A lower bound worked in full for BeSiH with Si–H at 2.8 Å, (3e, 3o)

The model geometry is Cs, with these bond lengths in Å: Be–Si 2.06; Si–H 1.64. Angle: H–Si–Be 54°. From there Si–H is set to 2.8 Å, the pieces moving rigidly. H is the Coulomb Hamiltonian of 3 electrons in the 3 natural orbitals of a ²A″ CASSCF/def2-SVP solution, with 8 inner orbitals (7 a′, 1 a″) kept full.

Orbitals (Cs labels; main atomic weights):
1 (a′): σ(Si–H); H 1s 62%, Si 3p 19%
2 (a″): π(Be–Si); Si 3p 87%, Be 2p 13%
3 (a′): σ*(Si–H); H 1s 38%, Si 3p 27%, Be 2p 25%

With E_pq = Σ_σ a†_pσ a_qσ, and leaving out the constant energy of the nuclei and inner orbitals, H = Σ h_pq E_pq + ½ Σ (pq|rs)(E_pq E_rs − δ_qr E_ps). The integrals below, rounded to whole millihartrees (mEh), define this finite model, whose lower bounds say nothing about the continuum. Those not related to them by permutation symmetry are zero.
h₁₁ = −928, h₂₂ = −712, h₃₃ = −715, h₁₃ = −74
(11|11) = 386, (22|22) = 319, (33|33) = 377, (11|22) = 215, (11|33) = 371, (22|33) = 229
(12|12) = 5, (13|13) = 126, (23|23) = 8
(11|13) = 104, (12|23) = −6, (13|22) = −36, (13|33) = 93

Enclose its lowest doublet energy E by a trial state and a certificate short enough to check.

Energy bounds are rounded outwards (lower ones down, upper ones up), and floors on eigenvalues and the certificate's constant are rounded down. Gaps come from the printed energies.

The determinant Φ with occupations |210⟩ has E₀ = 2h₁₁ + h₂₂ + (11|11) + 2(11|22) − (12|12) = −1757. These orthogonal functions have its spin:
E₃₁²Φ/2, with coupling to Φ (13|13) = 126, lies −2h₁₁ + 2h₃₃ − (11|11) + (33|33) − 2(11|22) + 2(22|33) + (12|12) − (23|23) = 442 above it
On Φ and these, H − E₀ has the lower triangle [0; 126, 442]. The coefficients 1, −0.27 give E ≤ −1757 − 35.8182/1.0729 ≤ −1790.38. Full CI, which is numerically exact, gives E ≤ −1791.013, so the correlation energy E₀ − E is 34.013 mEh.

On 3 electrons, H is a sum over pairs of K = (h + h′)/2 + v, where h and h′ act on the pair's two electrons and v is their repulsion. A doublet has on average 1.5 singlet and 1.5 triplet pairs. Each costs at least K's lowest eigenvalue for its spin (the D condition). The normalized pair 11 has 2×(−928)/2 + 386 = −542.0, and 12 has (−928 − 712)/2 + 215 ± 5. Here are K's blocks, as rounded lower triangles, each with a floor on its eigenvalues that was proved by exact elimination.
Singlet 11, 13, 22, 33: [−542.0; 94.8, −324.5; 5.0, −8.5, −393.0; 126.0, 79.2, 8.0, −338.0] ≥ −612.8
Singlet 12, 23: [−600.0; −79.0, −476.5] ≥ −638.6
Triplet 12, 23: [−610.0; 67.0, −492.5] ≥ −640.4
Triplet 13: −576.5
So E ≥ −1.5×638.6 − 1.5×640.4 = −1918.5, a gap of 375% of the correlation energy.

Holes give the Q condition. The full shell has the Fock elements F₁₁ = −928 + 386 + 2×215 − 5 + 2×371 − 126 = 499, F₂₂ = −712 + 319 + 2×215 − 5 + 2×229 − 8 = 482, F₃₃ = −715 + 377 + 2×371 − 126 + 2×229 − 8 = 728 and F₁₃ = 57, and the energy tr(h + F) = −646. Its 3 holes have −F for h and the same repulsion, and form 1.5 singlet and 1.5 triplet pairs.
Singlet 11, 13, 22, 33: [−113.0; 106.8, −116.5; 5.0, −8.5, −163.0; 126.0, 91.2, 8.0, −351.0] ≥ −412.6
Singlet 12, 23: [−270.5; −70.5, −368.0] ≥ −405.0
Triplet 12, 23: [−280.5; 58.5, −384.0] ≥ −410.4
Triplet 13: −368.5
So E ≥ −646 − 1.5×412.6 − 1.5×410.4 = −1880.5, a gap of 263%.

Subtracting squares first does better. Let γ_pq = ⟨E_pq⟩ and Γ_pq,rs = Σ_στ ⟨a†_pσ a†_qτ a_sτ a_rσ⟩ = Γ_qp,sr = Γ_rs,pq in a real state, so that ⟨H⟩ = Σ h_pq γ_pq + ½ Σ (pr|qs) Γ_pq,rs. ‖B‖² is ⟨B†B⟩ summed over any spin components, P†_pq = a†_p↑a†_q↓ + a†_q↑a†_p↓ (one term if p = q), and σ_pq = a†_p σ a_q with Pauli's matrices.
s₁ = ‖P†₁₁ + 0.82P†₁₃ + 0.27P†₃₃‖² = 2.4177 − 1.6724γ₁₁ − 0.7453γ₃₃ − 2.0828γ₁₃ + 0.5Γ₁₁,₁₁ + 0.6724Γ₁₃,₁₃ + 0.6724Γ₁₃,₃₁ + 0.03645Γ₃₃,₃₃ + 1.64Γ₁₁,₁₃ + 0.27Γ₁₁,₃₃ + 0.4428Γ₁₃,₃₃
s₂ = ‖P†₂₂‖² = 1 − γ₂₂ + 0.5Γ₂₂,₂₂
s₃ = ‖σ₁₃ − 0.26σ₃₁ + 0.09σ₂₂‖² = 0.2028γ₁₁ + 0.0243γ₂₂ + 3γ₃₃ − 2.1352Γ₁₃,₁₃ − 1.0676Γ₁₃,₃₁ − 0.0243Γ₂₂,₂₂ + 1.56Γ₁₁,₃₃ − 0.2664Γ₁₂,₂₃ − 0.1332Γ₁₂,₃₂

In ⟨H⟩ − 133.9s₁ − 49s₂ − 38.8s₃, these coefficients change:
constant: −2.4177×133.9 − 49 ≥ −372.74
γ₁₁: −928 + 1.6724×133.9 − 0.2028×38.8 ≈ −711.93
γ₂₂: −712 + 49 − 0.0243×38.8 ≈ −663.94
γ₃₃: −715 + 0.7453×133.9 − 3×38.8 ≈ −731.6
γ₁₃: −148 + 2.0828×133.9 ≈ 130.89
Γ₁₁,₁₁: 193 − 0.5×133.9 = 126.05
Γ₁₃,₁₃: 371 − 0.6724×133.9 + 2.1352×38.8 ≈ 363.81
Γ₁₃,₃₁: 126 − 0.6724×133.9 + 1.0676×38.8 ≈ 77.39
Γ₂₂,₂₂: 159.5 − 0.5×49 + 0.0243×38.8 ≈ 135.94
Γ₃₃,₃₃: 188.5 − 0.03645×133.9 ≈ 183.62
Γ₁₁,₁₃: 208 − 1.64×133.9 ≈ −11.6
Γ₁₁,₃₃: 126 − 0.27×133.9 − 1.56×38.8 ≈ 29.32
Γ₁₂,₂₃: −12 + 0.2664×38.8 ≈ −1.66
Γ₁₂,₃₂: −72 + 0.1332×38.8 ≈ −66.83
Γ₁₃,₃₃: 186 − 0.4428×133.9 ≈ 126.71
Sharing each, unrounded, among its equal moments gives new integrals, and a new K.
Singlet 11, 13, 22, 33: [−459.83; 38.08, −280.57; 5.00, −8.49, −392.06; 29.32, 135.87, 8.00, −364.37] ≥ −468.25
Singlet 12, 23: [−467.94; −1.53, −460.77] ≥ −468.26
Triplet 12, 23: [−477.94; −0.14, −476.77] ≥ −477.96
Triplet 13: at least −435.35
So E ≥ −372.74 − 1.5×468.26 − 1.5×477.96 = −1792.07, a gap of 3.1%, and with the short trial state −1792.07 ≤ E ≤ −1790.38.

What each square buys, with the weights optimized afresh each time:
square | E ≥ with those up to it | E ≥ with all but it
s₁ | −1804.4 | −1892.6
s₂ | −1803.6 | −1804.4
s₃ | −1792.1 | −1803.6

A semidefinite program over all squares of aa, a†a† and a†a (DQG) certifies −1791.296 (a gap of 0.83%, in 0.04 s). Adding T1 and T2′, the sums of two squares of cubic operators whose three-electron terms cancel, gives −1791.014 (exact but for rounding).